Certifying the spin gap of a 12-site piece of the triangular lattice in the Hubbard model

The sites, with one orbital each, lie on a triangular grid:

 1   2   3   4
       5   6   7
         8   9  10  11
                  12

The 20 nearest-neighbour bonds are 1–2–3–4, 5–6–7, 8–9–10–11–12, 2–5, 3–5, 3–6, 4–6, 4–7, 5–8, 6–8, 6–9, 7–9, 7–10 and 10–12. The Hamiltonian is H = −Σ tᵢⱼhᵢⱼ + U Σ nᵢ↑nᵢ↓, where hᵢⱼ = Σσ (c†ᵢσ cⱼσ + h.c.) hops along a bond. The hopping tᵢⱼ is 0.5 on 2–3 and 2–5, and 1 on the other bonds, with U = 6.

For 14 electrons in this finite lattice model, E(S) is the lowest energy with total spin S. Which spin lies lowest, and by how much?

Bounds are rounded outwards (lower ones down, upper ones up). Gaps and ratios come from the rounded numbers.

The one-electron levels are −3.844, −2.286, −1.298, −1, −0.741, 0.568, 1 (twice), 1.179, 1.397, 2 and 2.025, so 14 free electrons leave an open shell, with two in the two orbitals at 1. The table has the first four of the six possible spins.

S | multiplets | free electrons | E(S) ≤ (Lanczos vector)
0 | 169,884 | −15.20 | 3.3148
1 | 283,140 | −15.20 | 3.2914
2 | 141,570 | −14.59 | 3.3910
3 | 30,030 | −12.45 | 4.0146

The trial states suggest Δ = E(0) − E(1) ≈ 0.0234, but a positive lower bound on Δ needs a lower bound on E(0) above 3.2914. We minimize ⟨H⟩ over moments for which ⟨A†B⟩ is a positive semidefinite matrix, and verify the dual solution in interval arithmetic. The sector enters as ⟨A†Z⟩ = 0 for Z = Σnᵢ − 14 and the total Sᶻ − S and S⁺, which annihilate a multiplet's top state. Moments are averaged over the four permutations of the sites that preserve H. Rung 0 draws A and B from 1, cᵢσ, nᵢ, nᵢ↑nᵢ↓, cᵢ↑cᵢ↓ and the spins Sᵢ, and each later rung adds a family, all together with adjoints, spin-rotated images and i ↔ j.

rung | added | moments | seconds | E(0) ≥ | E(1) ≥ | Δ ≥ | Δ ≤
0 | – | 257 and 467 | 0.2 | −3.0866 | −3.0866 | −6.3780 | 6.4014
1 | nᵢ↓cᵢ↑ on the 12 sites | 358 and 669 | 0.4 | 0.7593 | 0.9416 | −2.5321 | 2.3732
2 | Sᶻᵢcⱼ↑ + S⁻ᵢcⱼ↓ on the 20 bonds | 1001 and 2033 | 5.6 | 2.3996 | 2.4560 | −0.8918 | 0.8588
3 | c†ᵢσ cⱼσ′ and cᵢσ cⱼσ′ on the 20 bonds | 1682 and 3822 | 29 | 2.4262 | 2.5018 | −0.8652 | 0.8130

No rung proves Δ > 0: the last leaves 0.8886 between the bounds on E(0), which is 38 times the expected gap. The differences of each rung's two lower bounds, −0.1823, −0.0564 and −0.0756 from rung 1 on, are only estimates, and rungs 1, 2 and 3 have the sign opposite to the trial states'.

Fixing Sᶻ = 0 alone could never prove this order, since the triplet has such a component too. At rung 2 the bound with no condition on the spin is 2.3989, against 2.3996 for S = 0.

Some uncertified moments at rung 3, beside the symmetry-averaged trial states', are:

moment | S = 0, optimum | S = 0, trial | S = 1, optimum | S = 1, trial
⟨Sᶻ₁⟩ | 0.000 | 0.000 | 0.032 | 0.077
⟨Sᶻ₂⟩ | 0.000 | 0.000 | −0.005 | −0.042
⟨Sᶻ₃⟩ | 0.000 | 0.000 | 0.069 | 0.048
⟨Sᶻ₄⟩ | 0.000 | 0.000 | 0.089 | 0.032
⟨Sᶻ₆⟩ | 0.000 | 0.000 | 0.137 | 0.223
⟨Sᶻ₇⟩ | 0.000 | 0.000 | 0.039 | −0.068
⟨Sᶻ₁₀⟩ | 0.000 | 0.000 | 0.032 | 0.065
⟨Sᶻ₁₁⟩ | 0.000 | 0.000 | 0.206 | 0.326
⟨h₁₂⟩ | 1.077 | 1.107 | 1.077 | 1.091
⟨h₂₃⟩ | 0.450 | 0.340 | 0.438 | 0.368
⟨h₃₄⟩ | 0.687 | 0.527 | 0.701 | 0.695
⟨h₃₅⟩ | 0.679 | 0.846 | 0.672 | 0.613
⟨h₃₆⟩ | 0.475 | 0.406 | 0.473 | 0.528
⟨h₄₆⟩ | 0.523 | 0.830 | 0.479 | 0.330
⟨h₄₇⟩ | 0.684 | 0.455 | 0.703 | 0.668
⟨h₆₇⟩ | 0.493 | 0.337 | 0.492 | 0.498
electrons per orbital at 0.568 | 1.254 | 1.384 | 1.195 | 1.123
electrons per orbital at 1.000 | 0.917 | 0.977 | 0.932 | 0.994
electrons per orbital at 1.179 | 0.479 | 0.477 | 0.490 | 0.485
electrons per orbital at 1.397 | 0.714 | 0.408 | 0.744 | 0.796

For other values of U the first rungs give these lower bounds on Δ.

U | E(1) ≤ | E(0) ≤ | difference | rung 1 | rung 2
−8 | −56.143 | −60.837 | −4.694 | −6.401 | −6.063
−2 | −24.019 | −24.847 | −0.828 | −1.663 | −1.351
1 | −11.383 | −11.388 | −0.005 | −0.487 | −0.155
2 | −7.885 | −7.904 | −0.019 | −1.102 | −0.362
4 | −1.812 | −1.844 | −0.032 | −2.068 | −0.752
8 | 7.960 | 7.995 | 0.035 | −2.800 | −0.964
16 | 25.095 | 25.114 | 0.019 | −3.201 | −1.080